Band minimum with anisotropic spin–orbit coupling, in a centred rectangular lattice with plane group c2mm

A spin-½ particle in the infinite plane has H = p² + 0.6 p₁σy − 0.3 p₂σx + V, where p₁ and p₂ are the components of −i∇ along ∇x and across it (on the side of ∇y), and

V = 0.8 C₁ + 0.3 C₂ − 0.3 C₃
C₁ = cos x cos y
C₂ = cos 2y
C₃ = cos 2x

The coordinates are the phases bᵢ·r of the conventional cell's reciprocal basis, so ∇² = ∂x² + 0.75∂y², with energies in units of ħ²b₁²/2m. Reciprocal vectors G = (h, j) have integer entries with h + j even, and |G|² = h² + 0.75j². Bound its least energy E₁ over all Bloch vectors.

Bounds are rounded outwards (lower ones down, upper ones up), and squared distances are rounded up. Percentages come from the printed numbers.

Term by term V ≥ −(0.8×1 + 0.3×1 + 0.3×1) = −1.4, and subdividing the cell proves V ≥ v = −0.867. First bound E₀, the least energy of p² + V, whose eigenfunction is positive and so fully symmetric.

function | t = p² | mean square
f₁ = 1 | 0 | 1
f₂ = cos x cos y | 1.75 | 1/4
f₃ = cos 2y | 3 | 1/2
f₄ = cos 2x | 4 | 1/2
f₅ = cos 2x cos 2y | 7 | 1/4
f₆ = cos x cos 3y | 7.75 | 1/4
f₇ = cos 3x cos y | 9.75 | 1/4

C₁f₁ = f₂
C₂f₁ = f₃
C₃f₁ = f₄
Vf₁ = 0.8 f₂ + 0.3 f₃ − 0.3 f₄
C₁f₂ = (1/4) f₁ + (1/4) f₃ + (1/4) f₄ + (1/4) f₅
C₂f₂ = (1/2) f₂ + (1/2) f₆
C₃f₂ = (1/2) f₂ + (1/2) f₇
Vf₂ = 0.2 f₁ + 0.2 f₃ + 0.2 f₄ + 0.2 f₅ + 0.15 f₆ − 0.15 f₇

Orthogonal to f₁ and f₂, p² + V ≥ t + v ≥ 3 − 0.867 = 2.133. So E = −0.12 is a lower bound if the Schur complement of p² + V − E on f₁ and f₂ is nonnegative. Each other function lowers that by at most the product of its couplings over t + v − E, which leaves [[a, b], [b, c]], with
a = 0.12 − 0.045/2.253 − 0.045/3.253 ≥ 0.0861
c = 0.4675 − 0.02/2.253 − 0.02/3.253 − 0.01/6.253 − 0.005625/7.003 − 0.005625/9.003 ≥ 0.4494
|b| = |0.2 − 0.03/2.253 + 0.03/3.253| ≤ 0.196
As a > 0 and ac ≥ b², E₀ ≥ −0.12. From above, f₁ + u f₂ has energy (0.4 u + 0.4375 u²)/(1 + 0.25 u²), and u = −0.44 gives E₀ ≤ −0.087. More functions give −0.11203 ≤ E₀ ≤ −0.11202.

Without V the least energy is min [p² − 0.6 |p|] = −0.09, so E₁ ≥ −0.9570. Multiplying the minimizing spinor plane wave by that eigenfunction gives E₁ ≤ E₀ − 0.09 ≤ −0.2020. Completing squares, H = (p₁ + 0.3σy)² + (p₂ − 0.15σx)² − 0.1125 + V. A gauge field, even a matrix one, can't bring the kinetic energy below that of the spinor's modulus, so this diamagnetic inequality gives E₁ ≥ E₀ − 0.1125 ≥ −0.2246. Or give a share s of p² to the spin terms and the rest to V, and add the two parts' least energies. These rows include the best of s = 0.1, 0.2, …, 0.9:

s | spin part ≥ | lattice part ≥ | E₁ ≥
0.3 | −0.3000 | −0.1546 | −0.4546
0.5 | −0.1800 | −0.2049 | −0.3849
0.7 | −0.1286 | −0.2973 | −0.4259

V's symmetries, with the spin turned to match, and time reversal leave 1/4 of the zone, a quadrilateral with corners Γ = (0, 0), (0, 1), (7/8, 0) and (1/8, 1). Keep 82 spinor waves, and use H ≥ p² − 0.6 |p| − 0.867 on the rest, with |p| ≥ |G| − max |k|, in a Schur complement at energy 0.8, to get a lower matrix. Cut the domain into cells, and let μ be the lower matrix's least eigenvalue at k, which is at most the lowest band there. For any point c, μ − |k − c|² is concave in k, so its least value at the corners bounds the whole cell. With rounded entries, eight triangles give E₁ ≥ −0.2085:

corners | μ there | c | squared distance to c | least difference
Γ, (0, 1), (1/16, 1/2) | −0.1254, 0.1483, −0.0829 | (0, 0.32) | 0.0768, 0.3468, 0.0283 | −0.2022
Γ, (7/32, 0), (1/4, 1/4) | −0.1254, −0.1985, −0.1718 | (0.23, 0.06) | 0.0556, 0.0029, 0.0275 | −0.2014
Γ, (1/2, 1/2), (1/16, 1/2) | −0.1254, −0.0310, −0.0829 | (0.2, 0.2) | 0.0700, 0.1575, 0.0865 | −0.1954
(1/16, 1/2), (0, 1), (1/8, 1) | −0.0829, 0.1483, 0.0542 | (0.07, 0.57) | 0.0038, 0.1436, 0.1417 | −0.0875
(1/16, 1/2), (1/2, 1/2), (1/8, 1) | −0.0829, −0.0310, 0.0542 | (0.22, 0.55) | 0.0267, 0.0803, 0.1609 | −0.1113
(7/32, 0), (7/16, 0), (1/4, 1/4) | −0.1985, −0.1887, −0.1718 | (0.31, 0.04) | 0.0096, 0.0175, 0.0367 | −0.2085
(1/4, 1/4), (7/16, 0), (1/2, 1/2) | −0.1718, −0.1887, −0.0310 | (0.36, 0.1) | 0.0290, 0.0136, 0.1396 | −0.2023
(7/16, 0), (7/8, 0), (1/2, 1/2) | −0.1887, 0.0542, −0.0310 | (0.44, 0.04) | 0.0013, 0.1905, 0.1623 | −0.1933

Ritz's value at about (0.302, 0), found by the bisection below, gives E₁ ≤ −0.204605. The slack is the distance to the best upper bound, as a share of E₀ − E₁ ≈ 0.0926. Now bisect the worst cell repeatedly, each half keeping its parent's bound if that is better. Here the corner values and distances aren't rounded.

method | E₁ ≥ | slack | time
diamagnetic | −0.2246 | 22% | –
sharing, s = 0.5 | −0.3849 | 195% | –
two triangles | −0.3217 | 126% | 8 ms
eight triangles | −0.2074 | 3.0% | 53 ms
30 triangles | −0.204607 | 0.0022% | 0.2 s

So −0.204607 ≤ E₁ ≤ −0.204605. At Γ the band is at least −0.1254, so the minimum isn't there. The spin terms gain between 1.02 and 1.03 times what they do without V. At other couplings:

spin–orbit terms times | E₀ − E₁ | without V | a near-best k
0.5 | [0.0230, 0.0231] | 0.0225 | (0.15, 0)
1 | [0.0925, 0.0926] | 0.0900 | (0.30, 0)
1.5 | [0.2092, 0.2093] | 0.2025 | (0.46, 6×10⁻⁵)